How a potential on C4 polarizes the rest of OCHCHCHCHCHCHO

C₆H₆O₂ is the planar all-trans zigzag O–CH–CH–CH–CH–CH–CH–O, numbered 1 to 8 in that order. Its chain bonds lie in the yz plane at ±30° to +y, with the even atoms towards +z, and all its angles are 120°. Its bonds, and their symmetric copies, are O1–C2 = 1.22, C2–C3 = 1.47, C3–C4 = 1.36, C4–C5 = 1.45 and C–H = 1.09 Å. Ĥ is the Coulomb Hamiltonian of 8 π electrons (50 more are frozen) in 8 orbitals: π₁² π₂² π₃² π₄² of Hartree–Fock (RHF) in cc-pVDZ, and the 4 virtual π combinations closest to the STO-3G space. Its rounded integrals define a finite-basis problem, not the continuum one. Energies are in Eh, with totals counted from E(RHF) = −380.404 Eh. The Fock levels are π₁ −0.551 (20% each on O1 and O8), π₂ −0.541 (26% each on O1 and O8), π₃ −0.465 (26% each on C4 and C5), π₄ −0.352 (28% each on C3 and C6), π₅ 0.099 (17% each on C3 and C6), π₆ 0.213 (22% each on C2 and C7), π₇ 0.317 (22% each on C2 and C7) and π₈ 0.381 (21% each on C4 and C5). Percentages are uncertified weights of orbitals on atoms and, below, of vectors in excitations i → a of the RHF determinant (only the largest are listed).

ψ is the lowest of 900 ¹Ag states (in C₂h), with energy E₀. Let O_b be the number of π electrons on atom b, in Löwdin-orthogonalized projections of the valence STO-3G functions. Adding −εO_a to Ĥ, where a is C4, changes ⟨O_b⟩ by εR_b to first order. Bound R_b, first when b is C2. Bounds are rounded outwards. Widths are taken from the printed bounds; other table entries, intermediate steps and diagnostics use unrounded values.

As an exception, the self-response's ratio to the uncoupled one comes from the printed numbers. Its range is rounded outwards.

R_b = 2⟨f|K⁻¹|g⟩, where K = Ĥ − E₀, and f and g are the parts of O_aψ and O_bψ orthogonal to ψ. An untimed diagonalization, then verified, supplies ψ and the gap in K ⪰ Δ for each symmetry in which f has a part:
symmetry | states | lowest state | Δ | f consists of | ‖f‖ | ‖g‖ | ⟨f, g⟩
¹Ag | 899 | 23% π₄² → π₅² | 0.289 | 28% π₃ → π₅ and 26% π₄ → π₈ | 0.3738 | 0.4088 | −0.0018
¹Bu | 864 | 73% π₄ → π₅ | 0.325 | 37% π₃ → π₈ and 25% π₃ → π₆ | 0.448 | 0.4087 | −0.0014

For any x and y, with residuals r = f − Kx and s = g − Ky, J = ⟨f, y⟩ + ⟨x, s⟩ is off by ⟨r|K⁻¹|s⟩. As ‖2K⁻¹ − 1/Δ‖ ≤ 1/Δ, R_b lies in 2J + (⟨r, s⟩ ± ‖r‖‖s‖)/Δ, summed over symmetries (Barnsley–Robinson). With x = y = 0 this is (−0.001758 ± 0.3738×0.4088)/0.289 + (−0.001433 ± 0.4480×0.4087)/0.325 ≈ [−1.11, 1.09]. Taking x = f/ω, with f's mean excitation energy ω = 0.492 and 0.555, and y likewise, gives −0.0230 + (0.001109 ± 0.06562×0.07534)/0.289 + (0.001178 ± 0.09183×0.07537)/0.325 ≈ [−0.054, 0.023]. Later rows make J stationary in larger spaces: the span of O_cψ over all atoms c, or excitations of the determinant. Widths are relative to the uncertified R_b = −0.0144.
x and y | dimension | ms | 2J | centre shift | ± | R_b | relative width | R_a
x = y = 0 | 0 | 9 | 0 | −0.01 | 1.092 | [−1.11, 1.09] | 15300% | [0.00, 2.21]
x ∝ f, y ∝ g | 2 | 11 | −0.023 | 0.0075 | 0.0384 | [−0.054, 0.023] | 535% | [1.291, 1.374]
span of all O_cψ | 7 | 14 | −0.0139 | 0.0001 | 0.0237 | [−0.038, 0.010] | 333% | [1.329, 1.364]
singles | 16 | 24 | −0.007 | −0.02 | 0.584 | [−0.62, 0.56] | 8190% | [1.01, 2.23]
up to doubles | 152 | 18 | −0.012 | −0.007 | 0.528 | [−0.55, 0.51] | 7360% | [1.05, 2.20]
up to triples | 568 | 23 | −0.015 | −0.001 | 0.075 | [−0.10, 0.06] | 1110% | [1.32, 1.47]
up to quadruples | 1194 | 40 | −0.0144 | −0.0003 | 0.0469 | [−0.062, 0.033] | 660% | [1.32, 1.44]
up to quintuples | 1610 | 60 | −0.01445 | 0.00033 | 0.0024 | [−0.0166, −0.0117] | 34% | [1.3444, 1.3479]

2J is no bound off the diagonal: it is too high in the row 'singles' and too low in 'x ∝ f, y ∝ g'. The 7 vectors made from the correlated ψ give an interval 22 times narrower than the 152 excitations of the determinant.

For all atoms, beside the uncertified sum over uncoupled RHF orbitals:
b | bonds from C4 | ⟨f, g⟩ | uncoupled | x ∝ f, y ∝ g | span of all O_cψ | up to quintuples | first of all the trial spaces to fix the sign
C4 | 0 | 0.3404 | 1.483 | [1.291, 1.374] | [1.329, 1.364] | [1.3444, 1.3479] | x ∝ f, y ∝ g
C3 | 1 | −0.2583 | −1.216 | [−1.069, −0.979] | [−1.056, −1.021] | [−1.0398, −1.0364] | x ∝ f, y ∝ g
C5 | 1 | −0.0610 | −0.098 | [−0.208, −0.125] | [−0.195, −0.160] | [−0.1797, −0.1761] | x ∝ f, y ∝ g
C2 | 2 | −0.0032 | −0.033 | [−0.054, 0.023] | [−0.038, 0.010] | [−0.0166, −0.0117] | up to quintuples
C6 | 2 | −0.0004 | 0.032 | [−0.030, 0.060] | [0.011, 0.046] | [0.0268, 0.0303] | span of all O_cψ
O1 | 3 | −0.0182 | −0.172 | [−0.192, −0.100] | [−0.182, −0.136] | [−0.1608, −0.1553] | x ∝ f, y ∝ g
C7 | 3 | −0.0003 | −0.0004 | [−0.042, 0.036] | [−0.028, 0.021] | [−0.0052, −0.0003] | up to quintuples
O8 | 4 | 0.0010 | 0.004 | [−0.037, 0.055] | [−0.006, 0.040] | [0.0134, 0.0189] | up to quintuples

Alternation of the sign with the number of bonds provably fails at C2. By the best bounds on R_a, the self-response is 0.90 to 0.91 times the uncoupled one.